A donor in a prolate valley and a magnetic field

The masses along x, y and z are 1, 1 and 20. In effective atomic units H = ½(p_x + A_x)² + ½(p_y + A_y)² + 0.025p_z² − 1/r, with A = ½(−y, x, 0) for a field B = 1. Enclose E, the second level with L_z = m = 0 and odd parity under z → −z, in the 3D continuum.

Bounds are rounded outwards (lower ones down, upper ones up). Gaps and percentages come from the printed numbers.

Without the attraction the spectrum starts at E₀ = 0.5, the lowest Landau level.

Lowering every inverse mass to 0.05 and dropping the harmonic term leaves a Coulomb level with n = 3, so E ≥ −1/(2·0.05·3²) ≥ −1.1112.

To prove E ≥ ε, show that H − ε has at most one negative eigenvalue. For a share t of the kinetic energy, write H − ε = [t(p² + λ²)/2 − 1/r] + W. The bracket is diagonal in the Sturmians, which are Coulomb functions with the common exponent λ and ⟨1/r⟩ = 1. Its entries are tλn − 1, with n = radial nodes + ℓ + 1, so only the first few are negative. W is a sum of squares ‖Xψ‖². Projecting each Xψ on a few Sturmians can only lower it, and leaves a finite matrix (Bazley–Fox).

Take t = 0.05, λ = 5.4 and ε = −0.2541, so that W = 0.475|p_x − ip_y − ½i(x − iy)|² + 0.00625(x² + y²) + 0.0001 in this sector, where |X|² means X†X. Drop the last term, which is positive. Let c₁ to c₈ be ψ's coefficients on (nℓ) = 2p, 3p, 4p, 4f, 5p, 5f, 6p, 6f. The bracket is nonnegative on all others, and on these it gives
  −0.46c₁² − 0.19c₂² + 0.08c₃² + 0.08c₄² + 0.35c₅² + 0.35c₆² + 0.62c₇² + 0.62c₈².
Projected on n ≤ 4, the term in |p_x − ip_y − ½i(x − iy)|² adds
  1.783(c₁ + 0.4566c₂ − 0.3286c₃ + 1.034c₄ − 0.2065c₅ + 0.3814c₆ + 0.008340c₇ − 0.01337c₈)²
  + 1.581(c₂ + 0.1498c₃ − 0.09135c₄ − 0.5825c₅ + 1.081c₆ + 0.02222c₇ − 0.03564c₈)².
The term in x² + y² adds
  2.381e-4(c₁ − (3/2)c₂ + (3√10/10)c₃ − (2√10/5)c₄ − (√5/10)c₅ + (√5/5)c₆)²
  + 4.168e-4(c₂ − (3√10/5)c₃ + (8√10/35)c₄ + (3√5/5)c₅ − (22√5/35)c₆ − (2√35/35)c₇ + (6√10/35)c₈)².
The sum has the diagonal 1.32, 1.76, 0.310, 2.00, 0.963, 2.46, 0.621, 0.622. Eliminating c₈ down to c₁ gives the pivots 0.622, 0.621, 2.45, 0.437, 1.87, 0.093, 0.018, −0.447. With only one negative pivot, E ≥ −0.2541.

Now every square is projected on n ≤ N + 1 and ℓ ≤ max ℓ + 1. The upper bound is Rayleigh–Ritz's on n ≤ N, with its own λ, and both are checked in interval arithmetic.
N | max ℓ | functions | λ | t | lower | upper | gap/binding | seconds, given λ
3 | 2 | 2 | 5.5 | 0.047 | −0.27 | 0.50 | 1.5 | 0.08
4 | 3 | 4 | 5.5 | 0.045 | −0.22 | 0.13 | 0.69 | 0.07
6 | 5 | 9 | 5.5 | 0.035 | −0.055 | 0.053 | 0.21 | 0.06
8 | 7 | 16 | 5.5 | 0.033 | −0.020 | 0.016 | 0.071 | 0.06
11 | 10 | 30 | 5.5 | 0.032 | −0.0110 | 0.0006 | 0.023 | 0.09
15 | 14 | 56 | 5.5 | 0.032 | −0.00843 | −0.00714 | 0.0025 | 0.1
21 | 18 | 108 | 8 | 0.015 | −0.008108 | −0.008000 | 2.1e-4 | 0.1
29 | 22 | 198 | 10 | 0.01 | −0.0080873 | −0.0080785 | 1.7e-5 | 0.2
41 | 28 | 378 | 12 | 0.007 | −0.00808540 | −0.00808515 | 4.9e-7 | 0.5
λ and t are only roughly tuned in each row, so a row can do worse than an earlier bound. The binding energy obeys 0.50808515 ≤ E₀ − E ≤ 0.50808540, and relative gaps use its lower end. The earlier lower bounds fall short of the best upper one by 217% (heaviest mass) and 48% (the worked projection).

At N = 29 and ε = −0.0080873, W = 0.495|p_x − ip_y − ½i(x − iy)|² + 0.00125(x² + y²) + 0.02p_z² + 0.0030873. Without the term in |p_x − ip_y − ½i(x − iy)|², the bound is −1.6; without x² + y², the bound is −0.0100; without p_z², the bound is −0.36.

Keeping only the lowest angular momenta, at N = 29 and the same λ, with t searched afresh:
max ℓ | its weight in ψ at N = 41 (uncertified) | lower | upper
1 | 0.7210 | −0.36 | 0.42
3 | 0.1577 | −0.16 | 0.12
5 | 0.0793 | −0.053 | 0.048
7 | 0.0296 | −0.020 | 0.015
9 | 0.0090 | −0.0111 | 0.0001

The best Ritz function's moments (uncertified) are ⟨1/r⟩ ≈ 0.760, ⟨x² + y²⟩ ≈ 1.49, ⟨z²⟩ ≈ 1.45, ⟨p_x² + p_y²⟩ ≈ 0.735 and ⟨p_z²⟩ ≈ 7.92.

Other levels, bounded the same way:
sector | level | lower | upper | level − E ≥ | ≤
m = 0, even in z | 1 | −0.96433 | −0.96430 | −0.95625 | −0.95621
m = −1, even in z | 1 | −0.11665 | −0.11664 | −0.10857 | −0.10855
m = −1, odd in z | 1 | 0.01417 | 0.01418 | 0.02225 | 0.02227
m = 0, odd in z | 1 | −0.34818 | −0.34812 | −0.34010 | −0.34003

Varying B:
B | E₀ | binding at least | at most
0.3 | 0.15 | 0.38491 | 0.38493
0.7 | 0.35 | 0.46512 | 0.46513
1 | 0.5 | 0.50808 | 0.50809
1.4 | 0.7 | 0.55369 | 0.55370